Sums of squares for a spin-½ chain with XYY, YYX, X and Z terms

Each site n ∈ ℤ has a spin ½, with Pauli matrices Xₙ, Yₙ, Zₙ, and

H = Σₙ [XₙYₙ₊₁Yₙ₊₂ + YₙYₙ₊₁Xₙ₊₂ − 0.75 Xₙ − Zₙ].

Bound the ground-state energy per site, e, by writing H as a constant plus squares.

Bounds are rounded outwards (lower ones down, upper ones up). Gaps come from the printed numbers.

Term by term, e ≥ −3.75. Anticommuting terms do better, with a term shared among its translates where that helps: (0.5X₁Y₂Y₃ + 0.5X₂Y₃Y₄ − 0.75X₃ − Z₃)² = 2.0625 and ((1/3)Y₁Y₂X₃ + (1/3)Y₂Y₃X₄ + (1/3)Y₃Y₄X₅)² = 1/3, so e ≥ −√2.0625 − √(1/3) ≥ −2.014.

A square A†A has a nonnegative mean, and a Pauli string's lies in [−1, 1]. Write ≃ for equality once summed over translates.
A = 9 − 4X₃ − 5Z₃ + 2Y₁Y₂X₃ + 4Y₂Y₃X₄ + 4Y₃Y₄X₅ has A†A = 158 − 72X₃ − 90Z₃ − 16Y₁Y₂ + 36Y₁Y₂X₃ + 72Y₂Y₃X₄ + 72Y₃Y₄X₅ ≃ 158 − 72X₁ − 90Z₁ − 16Y₁Y₂ + 180Y₁Y₂X₃.
B = 10 − 4X₃ − 5Z₃ + 2Y₂Y₃ + 3X₁Y₂Y₃ + 4X₂Y₃Y₄ + 3X₃Y₄Y₅ has B†B = 179 + 12X₁ − 80X₃ − 100Z₃ + 40Y₂Y₃ − 24Y₄Y₅ + 60X₁Y₂Y₃ + 80X₂Y₃Y₄ + 60X₃Y₄Y₅ ≃ 179 − 68X₁ − 100Z₁ + 16Y₁Y₂ + 200X₁Y₂Y₃.
The summand of H is then ≃ 0.00556 A†A + 0.005 B†B − 1.77348 − 0.00968 X₁ + 0.0004 Z₁ + 0.00896 Y₁Y₂ − 0.0008 Y₁Y₂X₃, so e ≥ −1.77348 − 0.00968 − 0.0004 − 0.00896 − 0.0008 = −1.79332.

Matrix-product states of bond dimension χ give e ≤ −1.630 (χ = 2), −1.716 (χ = 4), −1.71699 (χ = 8) and −1.717 (χ = 16 to 32). From its unrounded means, the best has ⟨A†A⟩ = 5.6 and ⟨B†B⟩ = 6.5. With their weights these contribute 0.031 + 0.033 = 0.064 to its excess of about 0.076 over −1.79332, and the leftover strings the rest. The best product state found has −1.431, which puts the correlation energy at about 0.286. Gaps to −1.717 below are fractions of that.

A semidefinite program finds the best squares built from all strings, of limited length, in a window of sites, with leftover terms of H bounded by their size:

most factors | most sites spanned | window | strings | e ≥ | gap | time
1 | 1 | 4 | 13 | −3.25001 | 536% | 0.02 s
1 | 1 | 12 | 37 | −3.25001 | 536% | 0.03 s
2 | 2 | 4 | 40 | −1.856 | 49% | 0.03 s
2 | 2 | 10 | 112 | −1.808 | 32% | 0.4 s
2 | 3 | 6 | 100 | −1.751 | 12% | 0.3 s
3 | 3 | 4 | 112 | −1.839 | 43% | 0.2 s
3 | 3 | 6 | 208 | −1.733 | 5.6% | 2 s
2 | 3 | 10 | 184 | −1.739 | 7.7% | 3 s

So −1.733 ≤ e ≤ −1.717. The lower bound comes from the row (3, 3, 6), by a separate certificate that is not printed. The row (2, 3, 6) falls from −1.751 to −1.775 when the squares may not use Yₙ anywhere, −1.760 without YₙXₙ₊₁, −1.760 without XₙYₙ₊₁, −1.759 without Zₙ, −1.759 without Xₙ, −1.758 without YₙYₙ₊₁, −1.755 without ZₙYₙ₊₁ and −1.755 without YₙZₙ₊₁. Other strings, which it uses no more than these, were not tested.

uncertified mean | best row's optimum | trial state
XₙYₙ₊₁Yₙ₊₂ | −0.396 | −0.374
YₙYₙ₊₁Xₙ₊₂ | −0.396 | −0.374
Xₙ | 0.503 | 0.537
Zₙ | 0.562 | 0.567
YₙYₙ₊₁ | −0.267 | −0.284